Li₂⁵⁺ at a bond length of 4, lowest πu state: bounding the mean square of z from both sides by a moment bootstrap

An electron moves around two fixed nuclei on the z axis: A, of charge 3, at z = −2, and B, of charge 3, at z = 2. Its distances are a from A and b from B. E is the lowest level with angular momentum 1 about the z axis. In atomic units, without the constant Coulomb energy between A and B,
  H = −∇²/2 + V, with V = −3/a − 3/b.
Take it as known from a trial state that E ≤ −1.91955. The trial state's other means are not bounds, however. The task is to bound the mean square of z in the exact state, without a basis set.

Use the prolate spheroidal coordinates λ = (a + b)/4 and μ = (a − b)/4, and let p = λ² − μ², so that λ ≥ 1, −1 ≤ μ ≤ 1 and V = −3λ/p. The lowest state is unique and has no nodes beyond those that its symmetry forces, so it is χ times a function of λ and μ that is even in μ, where χ = x + iy. As ∇²χ = 0, ∇²(χf) = χΔf, where Δf = ∇²f + 2∇χ·∇f/χ. Then
  |∇λ|² = (λ² − 1)/(4p), |∇μ|² = (1 − μ²)/(4p), ∇λ·∇μ = 0, Δλ = λ/p, Δμ = −μ/p.
The quantity to bound is the mean of O = 4λ²μ². In the trial state, which comes from a large variational calculation, this mean is about 3.13 (computed).

Let ψ be the lowest state, ⟨X⟩ the mean of X with weight |ψ|², and g = ∇ ln(ψ/χ). For any function f, ⟨f(H − E)⟩ = 0, which after integrating by parts reads
  ⟨f|g|²/2 + f(V − E) − Δf/4⟩ = 0.
For any vector field Y, integrating by parts gives
  ⟨Y·g + div Y/2⟩ = 0,
where div includes the weight |χ|², so that div(h∇v) = ∇h·∇v + hΔv. Here Y and ∇f must stay bounded near the charges, have no jumps, and grow at most like a power, so that no boundary term is left. The bootstrap keeps a few of these identities, forgets that they come from a wave function, and allows any probability distribution of the configuration and of g that satisfies them. The bound is the most extreme mean of any allowed distribution. An identity that this distribution already satisfies can't improve it alone. One that it violates may not either, if other distributions tie with it. To prove a bound, add the identities with multipliers, so that f and Y become sums. Completing the square in g gives
  ⟨f(V − E) − Δf/4 + div Y/2 − |Y|²/(2f)⟩ ≤ 0, provided that f ≥ 0.
As f ≥ 0, this stays true with E raised to −1.91955. Call the function in these brackets U. Then if O + U ≥ C everywhere, ⟨O⟩ ≥ C, and if O − U ≤ C everywhere, ⟨O⟩ ≤ C. “Proved” means that this was verified rigorously for all configurations by Bernstein subdivision. Proved bounds are rounded outwards. Limits are for ε → 0⁺, and a vanishing probability can still add to a mean that is large there. The distributions are rounded, so they meet even the kept identities only to within about 3% of their terms.

Each round scans a list of 26 simple identities for single additions, taking each f with its matching Y. It also looks for groups, by adding all the identities up to some degree and, if they gain, dropping the least useful in turn. It sets aside additions that gain too little, are numerically doubtful, or would bring more than 6 new identities or 14 in all. Of the rest it keeps the one with the largest estimate of ln(old gap/new gap)/(n + 1), even if another has a better bound. Here n is the number of identities added, and the gap is to the trial state's mean of O. Any other additions shown are picked afterwards, and only if their bounds are worse and don't nearly tie. The tests on the distributions also come afterwards, and play no part in the choice.

First the lower bound. Start with (1) and (2):
  (1) f = 1: ⟨|g|²⟩/2 − 3⟨λ/p⟩ − E = 0.
  (2) Y = ∇λ: ⟨∇λ·g⟩ + ⟨λ/p⟩/2 = 0.
These alone give nothing beyond the range of O itself (computed).

Round 1. Some of the candidate identities:
  (3) Y = μ∇μ: ⟨μ∇μ·g⟩ + ⟨1/p⟩/8 − 5⟨μ²/p⟩/8 = 0.
  (4) f = λ: ⟨λ|g|²⟩/2 − ⟨λ/p⟩/4 − 3⟨λ²/p⟩ − E⟨λ⟩ = 0.
  (5) Y = λ∇λ: ⟨λ∇λ·g⟩ + 5⟨λ²/p⟩/8 − ⟨1/p⟩/8 = 0.
  (6) Y = λμ∇μ: ⟨λμ∇μ·g⟩ + ⟨λ/p⟩/8 − 5⟨λμ²/p⟩/8 = 0.
Adding identities to those kept so far would give (computed):
  (3): ⟨O⟩ ≥ 1.0
  (4) and (5): ⟨O⟩ ≥ 0.2
  (6): ⟨O⟩ ≥ 0.2
Keep (3). With f = 17.2 and Y = 60∇λ − 50μ∇μ, ⟨O⟩ ≥ 0.9 is proved.
The allowed distribution with the smallest ⟨O⟩ is about this one (computed), which no wave function has:
  probability 0.6 at λ = 1.9, μ = 0 (in the midplane), with g = −3.49∇λ
  probability 0.4 at λ = 1.1, μ = 0.73 (0.74 from B), with g = −3.49∇λ + 2.12∇μ

Round 2. Some of the candidate identities, tested on this distribution with E = −1.91955:
  (7) Y = μ²∇λ: ⟨μ²∇λ·g⟩ + ⟨λμ²/p⟩/2 = 0.
    Here the left side is −0.058 + 0.173 ≈ 0.115.
  (4) as above.
    Here the left side is 1.63 − 0.24 − 3.94 + 3.03 ≈ 0.48.
  (5) as above.
    Here the left side is −0.838 + 0.822 − 0.095 ≈ −0.111.
Adding identities to those kept so far would give (computed):
  (7): ⟨O⟩ ≥ 1.96
  (4) and (5): ⟨O⟩ ≥ 1.63
Keep (7). With f = 13.2 and Y = (42 + 14μ²)∇λ − 30μ∇μ, ⟨O⟩ ≥ 1.93 is proved.
The allowed distribution with the smallest ⟨O⟩ is about this one (computed), which no wave function has:
  probability 0.616 at λ = 1.28, μ = 0.64 (1.3 from B), with g = −3.62∇λ + 1.45∇μ
  probability 0.34 at λ = 1.43, μ = 0 (in the midplane), with g = −3.18∇λ
  probability 0.044 at λ = 1.37, μ = 1 (on the axis, 0.74 from B), with g = −4.24∇λ + 2.27∇μ

Round 3. Some of the candidate identities, tested on this distribution with E = −1.91955:
  (4) as above.
    Here the left side is 1.22 − 0.24 − 3.77 + 2.56 ≈ −0.23.
  (6) as above.
    Here the left side is 0.088 + 0.119 − 0.207 ≈ 0.000.
  (8) f = λ²: ⟨λ²|g|²⟩/2 + ⟨1/p⟩/8 − 5⟨λ²/p⟩/8 − 3⟨λ³/p⟩ − E⟨λ²⟩ = 0.
    Here the left side is 1.62 + 0.09 − 0.78 − 5.00 + 3.43 ≈ −0.64.
  (9) f = μ²: ⟨μ²|g|²⟩/2 − ⟨1/p⟩/8 + 5⟨μ²/p⟩/8 − 3⟨λμ²/p⟩ − E⟨μ²⟩ = 0.
    Here the left side is 0.345 − 0.090 + 0.160 − 0.995 + 0.569 ≈ −0.011.
  (10) Y = λ²∇λ: ⟨λ²∇λ·g⟩ + 3⟨λ³/p⟩/4 − ⟨λ/p⟩/4 = 0.
    Here the left side is −0.84 + 1.25 − 0.24 ≈ 0.17.
  (5) as above.
    Here the left side is −0.632 + 0.785 − 0.090 ≈ 0.063.
Adding identities to those kept so far would give (computed):
  (4), (6) and (8): ⟨O⟩ ≥ 2.28
  (6): no gain (meaning under about 1% of what is left to gain)
  (9): no gain
  (8) and (10): no gain
  (4) and (5): ⟨O⟩ ≥ 2.04
Keep (4), (6) and (8). Leaving one of them out would give, for example (computed):
  (4) and (6) alone: no gain
  (4) and (8) alone: ⟨O⟩ ≥ 2.19
With f = 20.19 − 4.5λ + 0.9λ² and Y = (46 + 27μ²)∇λ + (14.5μ − 40λμ)∇μ, ⟨O⟩ ≥ 2.24 is proved.
The allowed distribution with the smallest ⟨O⟩ is about this one (computed), which no wave function has:
  probability 0.439 at λ = 1.36, μ = 0.7 (1.3 from B), with g = −3.76∇λ + 1.78∇μ
  probability 0.27 at λ = 1.17, μ = 0.5 (1.3 from B), with g = −3.26∇λ + ∇μ
  probability 0.2 at λ = 1.93, μ = 0 (in the midplane), with g = −3.1∇λ
  probability 0.059 at λ = 1, μ = 0.6 (between A and B, 0.80 from B), with g = −3.36∇λ + 0.92∇μ
  probability 0.032 at λ = 1.44, μ = 1 (on the axis, 0.88 from B), with g = −4.69∇λ + 2.77∇μ

Round 4. Some of the candidate identities, tested on this distribution with E = −1.91955:
  (10) as above.
    Here the left side is −1.08 + 1.32 − 0.24 ≈ 0.00.
  (11) Y = μ³∇μ: ⟨μ³∇μ·g⟩ + 3⟨μ²/p⟩/8 − 7⟨μ⁴/p⟩/8 = 0.
    Here the left side is 0.034 + 0.106 − 0.118 ≈ 0.022.
  (12) Y = μ⁵∇μ: ⟨μ⁵∇μ·g⟩ + 5⟨μ⁴/p⟩/8 − 9⟨μ⁶/p⟩/8 = 0.
    Here the left side is 0.0148 + 0.0840 − 0.0853 ≈ 0.0135.
  (13) f = μ⁶: ⟨μ⁶|g|²⟩/2 − 15⟨μ⁴/p⟩/8 + 27⟨μ⁶/p⟩/8 − 3⟨λμ⁶/p⟩ − E⟨μ⁶⟩ = 0.
    Here the left side is 0.155 − 0.252 + 0.256 − 0.310 + 0.174 ≈ 0.023.
  (14) Y = μ⁶∇λ: ⟨μ⁶∇λ·g⟩ + ⟨λμ⁶/p⟩/2 = 0.
    Here the left side is −0.0690 + 0.0516 ≈ −0.0174.
  (5) as above.
    Here the left side is −0.708 + 0.801 − 0.092 ≈ 0.001.
  (9) as above.
    Here the left side is 0.39 − 0.09 + 0.18 − 1.09 + 0.64 ≈ 0.03.
Adding identities to those kept so far would give (computed):
  (10): no gain
  (11), (12), (13) and (14): ⟨O⟩ ≥ 2.62
  (5): no gain
  (9): ⟨O⟩ ≥ 2.34
Keep (11), (12), (13) and (14). With f = 50.31 − 10λ + 2λ² − 0.6μ⁶ and Y = (129.1 + 26μ² − 2μ⁶)∇λ + (−119μ − 20λμ + 70μ³ − 30μ⁵)∇μ, ⟨O⟩ ≥ 2.6 is proved.

Now the upper bound. Start with (1) and (2).
No bound is found with these alone, so the search first adds (8) and (10).
With f = 3.6λ² − 3.5 and Y = (6λ² − 0.8)∇λ, ⟨O⟩ ≤ 15.5 is proved.
The allowed distribution with the largest ⟨O⟩ is about this one (computed), which no wave function has:
  probability 0.935 at λ = 2, μ = 1 (on the axis, 2.0 from B), with g = −2.13∇λ
  probability 0.065 at λ = 1.04, μ = 1 (on the axis, 0.080 from B), with g = −14.4∇λ

Round 1. Some of the candidate identities, tested on this distribution with E = −1.91955:
  (15) Y = λ²μ∇μ: ⟨λ²μ∇μ·g⟩ + ⟨λ²/p⟩/8 − 5⟨λ²μ²/p⟩/8 = 0.
    Here the left side is 0 + 0.26 − 1.32 ≈ −1.06.
  (5) as above.
    Here the left side is −1.24 + 1.32 − 0.14 ≈ −0.06.
  (9) as above.
    Here the left side is 2.22 − 0.14 + 0.69 − 4.36 + 1.92 ≈ 0.33.
  (7) as above.
    Here the left side is −0.732 + 0.726 ≈ −0.006.
Adding identities to those kept so far would give (computed):
  (15): ⟨O⟩ ≤ 5.9
  (5): ⟨O⟩ ≤ 14.9
  (7) and (9): no gain
Keep (15). With f = 0.8 + 4λ² and Y = (9 + 10λ²)∇λ − 20λ²μ∇μ, ⟨O⟩ ≤ 6 is proved.
The allowed distribution with the largest ⟨O⟩ is about this one (computed), which no wave function has:
  probability 0.953 at λ = 1.31, μ = 0.77 (1.1 from B), with g = −3.41∇λ + 3.45∇μ
  probability 0.047 at λ = 3.3, μ = 1 (on the axis, 4.6 from B), with g = −2.66∇λ + 4.91∇μ

Round 2. Some of the candidate identities, tested on this distribution with E = −1.91955:
  (16) f = λ²μ²: ⟨λ²μ²|g|²⟩/2 − ⟨λ²/p⟩/8 + ⟨μ²/p⟩/8 − 3⟨λ³μ²/p⟩ − E⟨λ²μ²⟩ = 0.
    Here the left side is 1.87 − 0.19 + 0.06 − 3.91 + 2.84 ≈ 0.67.
  (17) Y = λ²μ²∇λ: ⟨λ²μ²∇λ·g⟩ + 3⟨λ³μ²/p⟩/4 − ⟨λμ²/p⟩/4 = 0.
    Here the left side is −0.867 + 0.976 − 0.169 ≈ −0.060.
  (4) as above.
    Here the left side is 1.97 − 0.28 − 4.52 + 2.69 ≈ −0.14.
  (5) as above.
    Here the left side is −0.782 + 0.942 − 0.107 ≈ 0.053.
  (3) as above.
    Here the left side is 0.229 + 0.107 − 0.317 ≈ 0.019.
  (7) as above.
    Here the left side is −0.338 + 0.337 ≈ −0.001.
Adding identities to those kept so far would give (computed):
  (16) and (17): ⟨O⟩ ≤ 3.86
  (4) and (5): ⟨O⟩ ≤ 5.66
  (5): ⟨O⟩ ≤ 5.67
  (3): ⟨O⟩ ≤ 5.73
  (7): ⟨O⟩ ≤ 5.78
Keep (16) and (17). Leaving one of them out would give, for example (computed):
  (16) alone: ⟨O⟩ ≤ 4.80
  (17) alone: ⟨O⟩ ≤ 5.44
With f = −1.14 + 3.1λ² + 5.2λ²μ² and Y = (−0.9 + 12λ² + 15λ²μ²)∇λ − 20λ²μ∇μ, ⟨O⟩ ≤ 3.88 is proved.
The allowed distribution with the largest ⟨O⟩ is about this one (computed), which no wave function has:
  probability 0.795 at λ = 1.41, μ = 0.61 (1.6 from B), with g = −3.84∇λ + 2.73∇μ
  probability 0.11 at λ = 1.75, μ = 1 (on the axis, 1.5 from B), with g = −3.37∇λ + 2.52∇μ
  probability 0.095 at λ = 1, μ = 0.64 (between A and B, 0.72 from B), with g = −4.22∇λ + 3.13∇μ
  probability 0.36ε at λ = 1 + ε, μ = 1 (at B), with g = −3.65∇λ + 2.79∇μ

Round 3. Some of the candidate identities, tested on this distribution with E = −1.91955:
  (5) as above.
    Here the left side is −0.820 + 0.926 − 0.111 ≈ −0.005.
  (18) Y = λμ³∇μ: ⟨λμ³∇μ·g⟩ + 3⟨λμ²/p⟩/8 − 7⟨λμ⁴/p⟩/8 = 0.
    Here the left side is 0.087 + 0.224 − 0.347 ≈ −0.036.
  (3) as above.
    Here the left side is 0.176 + 0.111 − 0.301 ≈ −0.014.
  (6) as above.
    Here the left side is 0.229 + 0.141 − 0.373 ≈ −0.003.
Adding identities to those kept so far would give (computed):
  (5): no gain
  (18): ⟨O⟩ ≤ 3.66
  (3): ⟨O⟩ ≤ 3.75
  (6): ⟨O⟩ ≤ 3.84
Keep (18). With f = 0.14 + 1.2λ² + 8.2λ²μ² and Y = (3.7 + 4λ² + 27λ²μ²)∇λ + (−15λ²μ − 10λμ³)∇μ, ⟨O⟩ ≤ 3.69 is proved.
The allowed distribution with the largest ⟨O⟩ is about this one (computed), which no wave function has:
  probability 0.53 at λ = 1.5, μ = 0.48 (2.0 from B), with g = −3.76∇λ + 2.52∇μ
  probability 0.34 at λ = 1.12, μ = 0.77 (0.70 from B), with g = −3.72∇λ + 2.53∇μ
  probability 0.13 at λ = 1.76, μ = 1 (on the axis, 1.5 from B), with g = −3.41∇λ + 2.19∇μ

Round 4. Some of the candidate identities, tested on this distribution with E = −1.91955:
  (5) as above.
    Here the left side is −0.794 + 0.892 − 0.105 ≈ −0.007.
  (3) as above.
    Here the left side is 0.163 + 0.105 − 0.267 ≈ 0.001.
  (7) as above.
    Here the left side is −0.254 + 0.271 ≈ 0.017.
  (9) as above.
    Here the left side is 0.59 − 0.10 + 0.27 − 1.62 + 0.87 ≈ 0.01.
  (4) as above.
    Here the left side is 1.88 − 0.27 − 4.28 + 2.70 ≈ 0.03.
Adding identities to those kept so far would give (computed):
  (5): ⟨O⟩ ≤ 3.66
  (3): no gain
  (4) and (5): ⟨O⟩ ≤ 3.64
  (7) and (9): ⟨O⟩ ≤ 3.35
Keep (7) and (9). Leaving one of them out would give, for example (computed):
  (7) alone: ⟨O⟩ ≤ 3.59
  (9) alone: no gain
With f = 0.19 + 0.82λ² + 8.5μ² + 7.96λ²μ² and Y = (1 + 3.2λ² + 32μ² + 26λ²μ²)∇λ + (−13λ²μ − 22λμ³)∇μ, ⟨O⟩ ≤ 3.36 is proved.

Together, 2.6 ≤ ⟨O⟩ ≤ 3.36.